A one-dimensional atom ABCD with contact forces

The real line holds one particle A of mass 1 and charge −1, one particle B of mass 4 and charge 1, one particle C of mass 4 and charge −1 and a fixed centre D of charge 1. H = Σpᵢ²/2mᵢ + Σgᵢⱼδ(xᵢ − xⱼ) over six pairs (ħ = 1), with the charges' products g(AB) = −1, g(AC) = 1, g(AD) = −1, g(BC) = −1, g(BD) = 1 and g(CD) = −1. Is ABCD stable, and where is the bottom E of its spectrum?

Decimal bounds are rounded outwards (lower ones down, upper ones up). Percentages come from the printed bounds.

A pair of reduced mass μ has the cusp exp(−κ|x|), with κ = −μg: κ(AB) = 1 × 4/5 = 4/5, κ(AC) = −1 × 4/5 = −4/5, κ(AD) = 1 × 1 = 1, κ(BC) = 1 × 2 = 2, κ(BD) = −1 × 4 = −4 and κ(CD) = 1 × 4 = 4. So AB is bound at −½ × 4/5 × 1 = −2/5, AD is bound at −½ × 1 × 1 = −1/2, BC is bound at −½ × 2 × 1 = −1 and CD is bound at −½ × 4 × 1 = −2.

Share each particle's kinetic energy equally among its attractive pairs (two for A, two for B, two for C), which then have reduced masses μ(AB) = 8/5, μ(AD) = 2, μ(BC) = 4 and μ(CD) = 8. Dropping the AC and BD repulsion leaves E ≥ −Σμg²/2 = −39/5 = −7.8000.

Barta: E is at least the least Hψ/ψ of any positive ψ. The product ψ of the six cusps cancels every δ, and decays in each gap at the rate a = Σκ of the pairs spanning it. With vᵢ = −∂ᵢ ln ψ/mᵢ, the twelve orderings up to reflection have
ordering | a | v | Hψ/ψ = −Σ½mv²
ABCD | 1, −9/5, 1 | −1, 7/10, −7/10, 0 | −123/50
ABDC | 1, −9/5, 26/5 | −1, 7/10, 0, 13/10 | −243/50
ACBD | 1, 39/5, 1 | −1, −17/10, 17/10, 0 | −603/50
ACDB | 1, 39/5, −6/5 | −1, −17/10, 0, −3/10 | −323/50
ADBC | 1, 0, 26/5 | −1, 0, −13/10, 13/10 | −363/50
ADCB | 1, 0, −6/5 | −1, 0, 3/10, −3/10 | −43/50
BACD | −6/5, −9/5, 1 | 3/10, 3/5, −7/10, 0 | −67/50
BADC | −6/5, −9/5, 26/5 | 3/10, 3/5, 0, 13/10 | −187/50
BCAD | −6/5, 0, 1 | 3/10, −3/10, −1, 0 | −43/50
BDAC | −6/5, 39/5, 26/5 | 3/10, 0, 13/5, 13/10 | −347/50
CABD | 26/5, 39/5, 1 | −13/10, −13/5, 17/10, 0 | −627/50
CBAD | 26/5, 0, 1 | −13/10, 13/10, −1, 0 | −363/50
The least value, in CABD, proves E ≥ −627/50 = −12.5400. The rate between AB and CD is −9/5, so ψ is not normalizable and is no trial state.

The v need not be a gradient. Squaring ∂ᵢ + mᵢvᵢ proves E ≥ −max Σ½mv² whenever the separation speeds of two neighbours, before and after their exchange, add up to at least −2g: 2 for AB, −2 for AC, 2 for AD, 2 for BC, −2 for BD and 2 for CD. The centre D keeps v = 0. The optimum rounds to this, with v reversed and negated in mirror images.
ordering | v | Σ½mv²
ABCD | −1.3, −0.89, −0.76, 0 | 3.5844
ABDC | −0.9, 0.22, 0, 1.24 | 3.577
ACBD | −0.38, −0.89, 0.98, 0 | 3.5772
ACDB | −0.67, −1.29, 0, 0 | 3.55265
ADBC | −1.05, 0, −0.87, 0.87 | 3.57885
ADCB | −1.2, 0, 0.71, 0.97 | 3.61
BACD | −0.97, 0.62, −0.87, 0 | 3.5878
BADC | −0.71, 0.17, 0, 1.13 | 3.57645
BCAD | −1.25, −0.29, −0.8, 0 | 3.6132
BDAC | 0, 0, 2.17, 0.79 | 3.60265
CABD | −0.4, −1.89, 0.86, 0 | 3.58525
CBAD | −1.24, −0.2, −0.95, 0 | 3.60645
In ABDC, for instance, AB has 1.12 + 0.88 = 2 with BADC, BD has −0.22 − 0.87 = −1.09 with ADBC and DC has 1.24 + 0.76 = 2 with ABCD. Hence E ≥ −3.6132.

For an upper bound, let the rate in a gap depend freely on the two groups that it separates: a = 1 for A–BCD, 1.4 for B–ACD, 4.4 for C–ABD, 4.2 for D–ABC, 0.81 for AB–CD, 6.6 for AC–BD and 3.3 for AD–BC.
ordering | probability | v | Σ½mv² | contacts Σga
ABCD | 0.1940 | −1, 0.0475, −0.8475, 0 | 1.941 | −1 − 0.81 − 4.2 = −6.01
ABDC | 0.1852 | −1, 0.0475, 0, 1.1 | 2.925 | −1 + 0.81 − 4.4 = −4.59
ACBD | 0.0238 | −1, −1.4, 0.6, 0 | 5.140 | 1 − 6.6 + 4.2 = −1.4
ACDB | 0.0714 | −1, −1.4, 0, 0.35 | 4.665 | 1 − 6.6 + 1.4 = −4.2
ADBC | 0.0455 | −1, 0, −0.275, 1.1 | 3.071 | −1 + 3.3 − 4.4 = −2.1
ADCB | 0.1428 | −1, 0, 0.475, 0.35 | 1.196 | −1 − 3.3 − 1.4 = −5.7
BACD | 0.1386 | −0.35, 0.59, −0.8475, 0 | 1.856 | −1.4 + 0.81 − 4.2 = −4.79
BADC | 0.1323 | −0.35, 0.59, 0, 1.1 | 2.839 | −1.4 − 0.81 − 4.4 = −6.61
BCAD | 0.0340 | −0.35, −0.475, −0.9, 0 | 1.101 | −1.4 + 3.3 − 4.2 = −2.3
BDAC | 0.0162 | −0.35, 0, 2.2, 1.1 | 5.085 | 1.4 − 6.6 + 4.4 = −0.8
CABD | 0.0054 | −1.1, −2.2, 0.6, 0 | 5.560 | 4.4 − 6.6 + 4.2 = 2
CBAD | 0.0108 | −1.1, 0.275, −0.9, 0 | 2.976 | −4.4 − 3.3 − 4.2 = −11.9
The unrounded entries give E ≤ −2.5069, and sums of 3, 8 and 24 such functions give −2.6057, −2.6626 and −2.6927 (0.90 s).

Against E ≤ −2.6927, relative gaps are 190% for shared kinetic energy, 366% for Barta and 33% for the unrounded v, whose bound is −3.5814 (20 ms). Dropping the AC repulsion lowers that to −4.385. Dropping the BD repulsion lowers that to −4.048.

The same bound on the fragments gives thresholds of at least −3.1050 for A + BCD, −12/5 for AB + CD, at least −2.0292 for B + ACD, −3/2 for AD + BC, at least −1.1877 for C + ABD, at least −1.1393 for D + ABC and 0 for AC + BD. The upper bound is not below the value for A + BCD, so stability is left open.